Slowest relaxation of exchange of quanta between equally spaced levels

N particles react by
A + C ⇌ 2B, k = 9 forward, 1 back
A + D ⇌ B + C, k = 3 forward, 1 back
B + D ⇌ 2C, k = 1 forward, 3 back
at rates k·nn′/N, or k·n(n − 1)/N for like reactants. Bound the master equation's least nonzero decay rate Δ, over all compositions, as N → ∞.

All bounds are rounded outwards (lower ones down, upper ones up).

Write dp/dt = −Hp/N. Detailed balance holds at A:B:C:D = 1:3:1:1, so H is similar to a sum of positive terms hᵢⱼ, one for each pair of particles. It conserves n(B) + 2n(C) + 3n(D). Two particles: H = [[9,−2], [−9,2]] on AC,BB; H = [[3,−1], [−3,1]] on AD,BC; H = [[1,−6], [−1,6]] on BD,CC; and H = 0 on any other pair. So a pair term has norm 11.

Upper bounds. The fractions obey a′ = −9ac − 3ad + b² + bc, b′ = 18ac + 3ad − 2b² − bc − bd + 3c², c′ = −9ac + 3ad + b² − bc + 2bd − 6c², d′ = −3ad + bc − bd + 3c². Near an equilibrium, linear observables are eigenfunctions up to an error of order 1/√N, so each nonzero eigenvalue x of the linearized dynamics is at least Δ. Among the species present, its matrix is minus the Jacobian. For absent species it is instead minus the rate matrix of one such particle in that background, which counts as lost when a reaction leaves two of them. A search for equilibria with low x gave these examples. By composition A:B:C:D,
1:0:0:0 has [[0,0,0,0], [0,0,0,0], [0,0,9,0], [0,0,0,3]], x²(x − 3)(x − 9) = 0, so Δ ≤ 3.
0:0:0:1 has [[3,0,0,0], [0,1,0,0], [0,0,0,0], [0,0,0,0]], x²(x − 1)(x − 3) = 0, so Δ ≤ 1.
27:27:3:1 has [[30,−57,216,81], [−57,112,−477,−54], [24,−53,306,−135], [3,−2,−45,108]]/58, x²(841x² − 8062x + 13764) = 0, so Δ ≤ 2.223.
1:3:1:1 has [[12,−7,6,3], [−21,14,−21,0], [6,−7,24,−9], [3,0,−9,6]]/6, x²(3x² − 28x + 56) = 0, so Δ ≤ (14 − 2√7)/3 ≤ 2.903.
1:6:4:8 has [[60,−16,3,3], [−96,36,−36,3], [12,−24,63,−15], [24,4,−30,9]]/19, x²(19x² − 168x + 351) = 0, so Δ ≤ (84 − 3√43)/19 ≤ 3.386.

Lower bounds. H² sums products of pair terms that coincide (≥ 0), share one particle (T) or are disjoint (R ≥ 0). If T + tR ≥ κH for n particles and some fixed t, averaging over the n-subsets of N particles gives T + tR(n − 3)/(N − 3) ≥ κH(N − 2)/(n − 2). For large N the left side is at most H², so Δ ≥ κ/(n − 2). For n = 3, κ is the least generalized eigenvalue away from the zero mode. On the classes of connected states on which H acts:
AAC,ABB: H = [[18,−2], [−18,2]], T = [[162,−18], [−162,18]], κ = 9
AAD,ABC,BBB: H = [[6,−1,0], [−6,10,−6], [0,−9,6]], T = [[18,−12,6], [−72,57,−30], [54,−45,24]], κ² − 7κ + 3 = 0, κ = (7 − √37)/2
ABD,ACC,BBC: H = [[4,−6,−2], [−1,24,−2], [−3,−18,4]], T = [[9,−90,4], [−15,378,−32], [6,−288,28]], 5κ² − 86κ + 114 = 0, κ = (43 − √1279)/5
ACD,BBD,BCC: H = [[12,−2,−2], [−9,4,−6], [−3,−2,8]], T = [[57,−6,−20], [−27,10,−12], [−30,−4,32]], 5κ² − 40κ + 68 = 0, κ = (20 − 2√15)/5
ADD,BCD,CCC: H = [[6,−1,0], [−6,2,−18], [0,−1,18]], T = [[18,−4,18], [−24,17,−234], [6,−13,216]], κ² − 15κ + 35 = 0, κ = (15 − √85)/2
BDD,CCD: H = [[2,−6], [−2,6]], T = [[2,−6], [−2,6]], κ = 1
So Δ ≥ 0.458.
For n = 4, t = 1, κ is the least generalized eigenvalue away from the zero mode. On the classes of connected states on which H acts:
AAAC,AABB: H = [[27,−2], [−27,2]], T + R = [[486,−36], [−486,36]], κ = 18
AAAD,AABC,ABBB: H = [[9,−1,0], [−9,19,−6], [0,−18,6]], T + R = [[54,−24,6], [−216,276,−84], [162,−252,78]], (κ − 4)(κ − 15) = 0, κ = 4
AABD,AACC,ABBC,BBBB: H = [[7,−6,−2,0], [−1,42,−2,0], [−6,−36,13,−12], [0,0,−9,12]], T + R = [[36,−180,−20,24], [−30,1404,−86,24], [−60,−1548,232,−168], [54,324,−126,120]], 8κ³ − 385κ² + 4016κ − 6600 = 0, κ = 2.017
AACD,ABBD,ABCC,BBBC: H = [[24,−2,−2,0], [−18,7,−6,−3], [−6,−2,26,−6], [0,−3,−18,9]], T + R = [[402,−36,−80,18], [−324,58,−66,0], [−240,−22,560,−138], [162,0,−414,120]], 27κ³ − 1121κ² + 13018κ − 34142 = 0, κ = 3.692
AADD,ABCD,ACCC,BBBD,BBCC: H = [[12,−1,0,0,0], [−12,14,−18,−6,−4], [0,−1,45,0,−2], [0,−9,0,9,−6], [0,−3,−27,−3,12]], T + R = [[108,−22,18,6,4], [−264,170,−828,−60,−16], [12,−46,1674,12,−88], [108,−90,324,66,−48], [36,−12,−1188,−24,148]], 33κ⁴ − 2064κ³ + 37346κ² − 255336κ + 584632 = 0, κ = 5.241
ABDD,ACCD,BBCD,BCCC: H = [[8,−6,−2,0], [−2,27,−2,−3], [−6,−18,6,−18], [0,−3,−2,21]], T + R = [[50,−132,−8,54], [−44,534,−34,−96], [−24,−306,76,−306], [18,−96,−34,348]], 39κ³ − 1607κ² + 19608κ − 62470 = 0, κ = 4.958
ACDD,BBDD,BCCD,CCCC: H = [[15,−2,−2,0], [−9,6,−6,0], [−6,−4,9,−36], [0,0,−1,36]], T + R = [[132,−12,−28,72], [−54,28,−30,216], [−84,−20,96,−1368], [6,4,−38,1080]], 6κ³ − 263κ² + 2696κ − 7256 = 0, κ = 4.365
ADDD,BCDD,CCCD: H = [[9,−1,0], [−9,3,−18], [0,−2,18]], T + R = [[54,−8,18], [−72,36,−252], [18,−28,234]], κ² − 19κ + 76 = 0, κ = (19 − √57)/2
BDDD,CCDD: H = [[3,−6], [−3,6]], T + R = [[6,−12], [−6,12]], κ = 2
So Δ ≥ 1.

Lower bounds on Δ as n grows. Knabe's version uses only the n-particle gap ε and the pair term's norm, and the other columns are κ/(n − 2):
n | largest matrix | gap ε of H ≥ | Knabe (ε − 11)/(n − 2) | t = 0 | t = 1 | t = 100 | seconds
3 | 3 | 6 | none | 0.458 | 0.458 | 0.458 | 0.06
4 | 5 | 7.603 | none | 0.963 | 1 | 1 | 0.07
5 | 6 | 9.784 | none | 1 | 1 | 1 | 0.1
7 | 10 | 12 | 1/5 | 1 | 1 | 1 | 0.1
10 | 18 | 15 | 1/2 | 1 | 1 | 1 | 0.3
15 | 36 | 20 | 9/13 | 1 | 1 | 1 | 0.7
25 | 91 | 30 | 19/23 | 1 | 1 | 1 | 7

So Δ = 1 exactly. A worst state (uncertified) at n = 25, t = 100 has mean composition ≈0:3:2:95%, against 0:0:0:100% for the best equilibrium above.